Ising model on the simple cubic lattice, with J₁, J₂, J₃, W and h

The infinite simple cubic lattice consists of the integer points (x, y, z), with metric R² = x² + y² + z². Each site has a spin σ = ±1, and H = Σ J σᵢσⱼ + Σ W σᵢσⱼσₖ − Σ h σᵢ, counting each pair once, with couplings labelled by symmetry class. W acts on every image of the right triangle (0,0,0), (1,1,0), (0,0,1) (24 per site).

class | R² | example | pairs per site
1 | 1 | (0,0,0) to (1,0,0) | 3
2 | 2 | (0,0,0) to (1,1,0) | 6
3 | 3 | (0,0,0) to (1,1,1) | 4

Bound the ground-state energy per site, E₀, for (J₁, J₂, J₃, W, h) = (6, 1, 1, 1, 2), (−3, 1, 1, 1, 35), (5, 3, 2, 1, 17), (3, 1, 1, 1, 62) and (−3, −2, 1, 1, 28).

With spatial averages M = ⟨σ⟩, C = ⟨σᵢσⱼ⟩ and T = ⟨σᵢσⱼσₖ⟩, the energy per site is E = 3J₁C₁ + 6J₂C₂ + 4J₃C₃ + 24WT − hM. An inequality that holds in every state of a small cluster can be averaged over all the cluster's symmetry images. That makes it a linear constraint on these moments in any configuration, periodic or not. Below, a, b, c, … are the values on a cluster's sites, in order, and brackets give the classes of their pairs. Each step adds a constraint that the last optimum violates, and minimizes E again. The steps were picked from a wider search, with the final certificate known.

For (6, 1, 1, 1, 2), E = −2M + 18C₁ + 6C₂ + 4C₃ + 24T. Term by term, E ≥ −54 at the moments (M, C₁, C₂, C₃, T) = (1, −1, −1, −1, −1).
On the pair a (0,0,0), b (1,0,0) [in class 1], L₁ = ⟨(1−a)(1−b)⟩ = 1 − 2M + C₁ ≥ 0. It was −2 at the last optimum; now linear programming gives E ≥ −52 at (0, −1, −1, −1, −1).
On the right triangle a (0,0,0), b (1,0,0), c (0,1,0) [ab, ac in class 1; bc in 2], ⟨(a+b+c)²⟩ = 3 + 4C₁ + 2C₂ ≥ 1, as the sum is odd, so L₂ = 1 + 2C₁ + C₂ ≥ 0. It was −2; now E ≥ −40 at (0, −1, 1, −1, −1).
On (0,0,0), (1,1,0), (0,0,1) [ac in 1; ab in 2; bc in 3; abc in T], L₃ = ⟨(1+a)(1+b)(1+c)⟩ = 1 + 3M + C₁ + C₂ + C₃ + T ≥ 0. It was −1; now E ≥ −36 at (0, −1, 1, 0, −1).
On the sites of L₃, L₄ = ⟨(1−a)(1+b)(1−c)⟩ = 1 − M + C₁ − C₂ − C₃ + T ≥ 0. It was −2; now E ≥ −34 at (1/3, −1/3, −1/3, −1/3, −1).
On the square a (0,0,0), b (1,0,0), c (0,1,0), d (1,1,0) [ab, ac, bd, cd in 1; ad, bc in 2], ⟨(a+b+c+d−1)²⟩ = 5 − 8M + 8C₁ + 4C₂ ≥ 1, so L₅ = 1 − 2M + 2C₁ + C₂ ≥ 0. It was −2/3; now E ≥ −98/3 at (1/3, −1/3, 1/3, −1, −1).
On the sites of L₃, L₆ = ⟨(1+a)(1−b)(1−c)⟩ = 1 − M − C₁ − C₂ + C₃ + T ≥ 0. It was −4/3; now E ≥ −30 at (1/5, −1/5, −1/5, −1/5, −1).
On the rectangle a (0,0,0), b (1,1,0), c (0,0,1), d (1,1,1), add these lines, whose means follow the arrows:
  a + b + c + d → 4M
  2(ac + bd) → 4C₁
  2(ab + cd) → 4C₂
  2(ad + bc) → 4C₃
  3(abc + abd + acd + bcd) → 12T
Over 2⁴ states the least sum is −4, so L₇ = 1 + M + C₁ + C₂ + C₃ + 3T ≥ 0. It was −12/5; now E ≥ −16 at (0, −1, 1, −1, 0).
The certificate is E + 16 = 3L₄ + 3L₅ + 7L₇ + 2(1 + C₁) + (1 − C₂), in which no term is negative. From above, a search of periodic cells suggests σ = −1 only where x + y + z ≡ 0 mod 2 (2-site cell, rock-salt order). Per cell 6 of 6, 0 of 12 and 8 of 8 pairs are antiparallel, which matches the optimum, so E₀ = −16.
Relative to the ordering energy (a uniformly random configuration’s energy minus this one’s), 16, the gap went 238%, 225%, 150%, 125%, 113%, 104%, 88%, 0, and dropping one constraint reopens it to 50% (L₄) or 88% (L₇). Dropping just L₅ costs nothing. For general couplings the multipliers are 6W − 3J₃ on L₄, (4J₃ + h)/2 on L₅, J₃ + 6W on L₇, 3J₁ − 2J₃ − 12W − h on (1 + C₁) and (12J₃ + h − 12J₂)/2 on (1 − C₂). Varying h alone, the proof holds for 0 ≤ h ≤ 4.

For (−3, 1, 1, 1, 35), E = −35M − 9C₁ + 6C₂ + 4C₃ + 24T. With L₁ to L₇, E ≥ −70 at (1, 1, −1, 1, −1).
On (0,0,0), (1,1,0) [in class 2], L₈ = ⟨(1−a)(1−b)⟩ = 1 − 2M + C₂ ≥ 0. It was −2; now E ≥ −128/3 at (1/3, 1, −1/3, 1, −1).
On the sites of L₃, L₉ = ⟨(1−a)(1−b)(1+c)⟩ = 1 − M − C₁ + C₂ − C₃ + T ≥ 0. It was −8/3; now E ≥ −59/2 at (1/2, 0, 0, 0, −1/2).
On the octahedron a (0,0,0), b (0,1,0), c (1,1,0), d (0,0,1), e (1,0,1), f (1,1,1), add:
  −14(a + b + c + d + e + f) → −84M
  2(ab + ad + bc + cf + de + ef) → 12C₁
  2(ac + ae + bd + bf + ce + df) → 12C₂
  −12(af + be + cd) → −36C₃
  11(abe + abf + acd + acf + adf + aef + bcd + bce + bde + bef + cde + cdf) → 132T
Over 2⁶ states the least sum is −60, so L₁₀ = 5 − 7M + C₁ + C₂ − 3C₃ + 11T ≥ 0. It was −4; now E ≥ −26 at (1/3, 1/3, −1/3, −1/3, −1/3).
On the regular tetrahedron a (0,0,0), b (1,1,0), c (1,0,1), d (0,1,1) [all pairs in class 2], ⟨(a+b+c+d−1)²⟩ = 5 − 8M + 12C₂ ≥ 1, so L₁₁ = 1 − 2M + 3C₂ ≥ 0. It was −2/3; now E ≥ −49/2 at (1/2, 1/3, 0, 0, −1/6).
The certificate is E + 49/2 = 9L₆ + (23/4)L₈ + (5/4)L₉ + (5/4)L₁₀ + (9/4)L₁₁. Take σ = −1 only at (0,0,0), with periods (1,0,0), (0,2,0), (0,0,2) (4-site cell). Per cell 4 of 12, 12 of 24 and 8 of 16 pairs are antiparallel, which matches the optimum, so E₀ = −49/2.
Relative to the ordering energy, 49/2, the gap went 186%, 74%, 20%, 6.1%, 0, and dropping one constraint reopens it to 98% (L₆), 4.7% (L₈), 5.8% (L₉), 20% (L₁₀) or 6.1% (L₁₁). As C₃ = (1/2)L₆ − (1/2)L₈ − (1/2)L₉ + (1/2)L₁₁, any configuration within ε of E₀ has −(2/5)ε ≤ C₃ ≤ (2/9)ε.

For (5, 3, 2, 1, 17), E = −17M + 15C₁ + 18C₂ + 8C₃ + 24T. With L₁ to L₁₁, E ≥ −328/17 at (7/17, −1/17, −1/17, −7/17, −5/17).
On (0,0,0), (1,1,1) [in class 3], L₁₂ = ⟨(1−a)(1−b)⟩ = 1 − 2M + C₃ ≥ 0. It was −4/17; now E ≥ −574/31 at (11/31, −3/31, −3/31, −9/31, −9/31).
On a (0,0,0), b (1,0,0), c (0,1,0), d (1,1,0), e (0,0,1), f (1,0,1), g (0,1,1), add:
  −2(a + d + f + g) → −8M
  2(ab + ac + ae) + bd + bf + cd + cg + ef + eg → 12C₁
  2(ad + af + ag + df + dg + fg) → 12C₂
  2(abg + acf + ade + bcf + bcg + bde + beg + cde + cef) + bdg + bfg + cdf + cfg + def + deg → 24T
Over 2⁷ states the least sum is −8, so L₁₃ = 2 − 2M + 3C₁ + 3C₂ + 6T ≥ 0. It was −32/31; now E ≥ −82/5 at (1/5, −1/5, −1/5, −3/5, −1/15).
On the sites of L₃, L₁₄ = ⟨(1−a)(1−b)(1−c)⟩ = 1 − 3M + C₁ + C₂ + C₃ − T ≥ 0. It was −8/15; now E ≥ −59/4 at (1/4, 1/6, −1/6, −1/2, −1/4).
The certificate is E + 59/4 = (13/16)L₆ + (105/32)L₇ + L₁₁ + (23/8)L₁₃ + (125/32)L₁₄. Take σ = −1 only at (0,0,0), (1,0,0), (0,1,0), with periods (2,0,0), (0,2,0), (0,0,2) (8-site cell). Per cell 10 of 24, 28 of 48 and 24 of 32 pairs are antiparallel, which matches the optimum, so E₀ = −59/4.
Relative to the ordering energy, 59/4, the gap went 31%, 26%, 11%, 0, and dropping one constraint reopens it to 14% (L₇), 6.8% (L₁₁), 19% (L₁₃) or 11% (L₁₄). Dropping just L₆ costs nothing. The simpler choice of σ = −1 only where z ≡ 0 mod 2 (2-site cell) has moments (0, 1/3, −1/3, −1, 0), so the certificate's nonzero term is L₁₃ = 2, and it lies (23/8)·2 = 23/4 above the lower bound.

For (3, 1, 1, 1, 62), E = −62M + 9C₁ + 6C₂ + 4C₃ + 24T. With L₁ to L₁₄, E ≥ −35 at (2/3, 1/3, 1/3, 1/3, 0).
On the sites of L₁₃, add:
  −4(b + c + e) − 6(d + f + g) − 10a → −40M
  2(ab + ac + ae) + bd + bf + cd + cg + ef + eg → 12C₁
  2(ad + af + ag + df + dg + fg) → 12C₂
  −4(bg + cf + de) → −12C₃
  2(abg + acf + ade + bcf + bcg + bde + beg + cde + cef) + bdg + bfg + cdf + cfg + def + deg → 24T
Over 2⁷ states the least sum is −20, so L₁₅ = 5 − 10M + 3C₁ + 3C₂ − 3C₃ + 6T ≥ 0. It was −2/3; now E ≥ −33 at (1/2, 0, 1/3, 0, −1/6).
The certificate is E + 33 = 3L₁ + (13/4)L₆ + (1/4)L₁₀ + (21/2)L₁₂ + 3L₁₅. Take σ = −1 only where 2x + 2y + z ≡ 0 mod 4 (4-site cell). Per cell 6 of 12, 8 of 24 and 8 of 16 pairs are antiparallel, which matches the optimum, so E₀ = −33.
Relative to the ordering energy, 33, the gap went 6.1%, 0, and dropping one constraint reopens it to 1.5% (L₆), 0.29% (L₁₀) or 6.1% (L₁₅). Dropping just L₁ or L₁₂ costs nothing. The simpler choice of σ = +1 everywhere has moments (1, 1, 1, 1, 1), so the certificate's nonzero terms are L₁₀ = 8 and L₁₅ = 4, and it lies (1/4)·8 + 3·4 = 14 above the lower bound.

For (−3, −2, 1, 1, 28), E = −28M − 9C₁ − 12C₂ + 4C₃ + 24T. With L₁ to L₁₅, E ≥ −167/7 at (5/7, 3/7, 3/7, 3/7, 1/7).
On the cube a (0,0,0), b (1,0,0), c (0,1,0), d (1,1,0), e (0,0,1), f (1,0,1), g (0,1,1), k (1,1,1), add:
  −13(a + b + c + d + e + f + g + k) → −104M
  2(ab + ac + ae + bd + bf + cd + cg + dk + ef + eg + fk + gk) → 24C₁
  2(ad + af + ag + bc + be + bk + ce + ck + df + dg + ek + fg) → 24C₂
  −10(ak + bg + cf + de) → −40C₃
  3(abg + abk + acf + ack + ade + adk + aek + afk + agk + bcf + bcg + bde + bdg + beg + bfg + bgk + cde + cdf + cef + cfg + cfk + def + deg + dek) → 72T
Over 2⁸ states the least sum is −56, so L₁₆ = 7 − 13M + 3C₁ + 3C₂ − 5C₃ + 9T ≥ 0. It was −4/7; now E ≥ −47/2 at (3/4, 1/2, 1/2, 1/2, 1/4).
The certificate is E + 47/2 = (3/4)L₁ + (27/8)L₄ + (51/4)L₆ + (9/4)L₉ + (5/8)L₁₆. Take σ = −1 only at (0,0,0), with periods (2,0,0), (0,2,0), (0,0,2) (8-site cell). Per cell 6 of 24, 12 of 48 and 8 of 32 pairs are antiparallel, which matches the optimum, so E₀ = −47/2.
Relative to the ordering energy, 47/2, the gap went 1.5%, 0, and dropping one constraint reopens it to 13% (L₄), 95% (L₆), 6.4% (L₉) or 1.5% (L₁₆). Dropping just L₁ costs nothing. As C₁ = 1/2 − (1/4)L₁ − (1/8)L₄ − (1/4)L₆ − (3/4)L₉ + (1/8)L₁₆, any configuration within ε of E₀ has 1/2 − (1/3)ε ≤ C₁ ≤ 1/2 + (1/5)ε.

The searches whose results were kept took 2 s.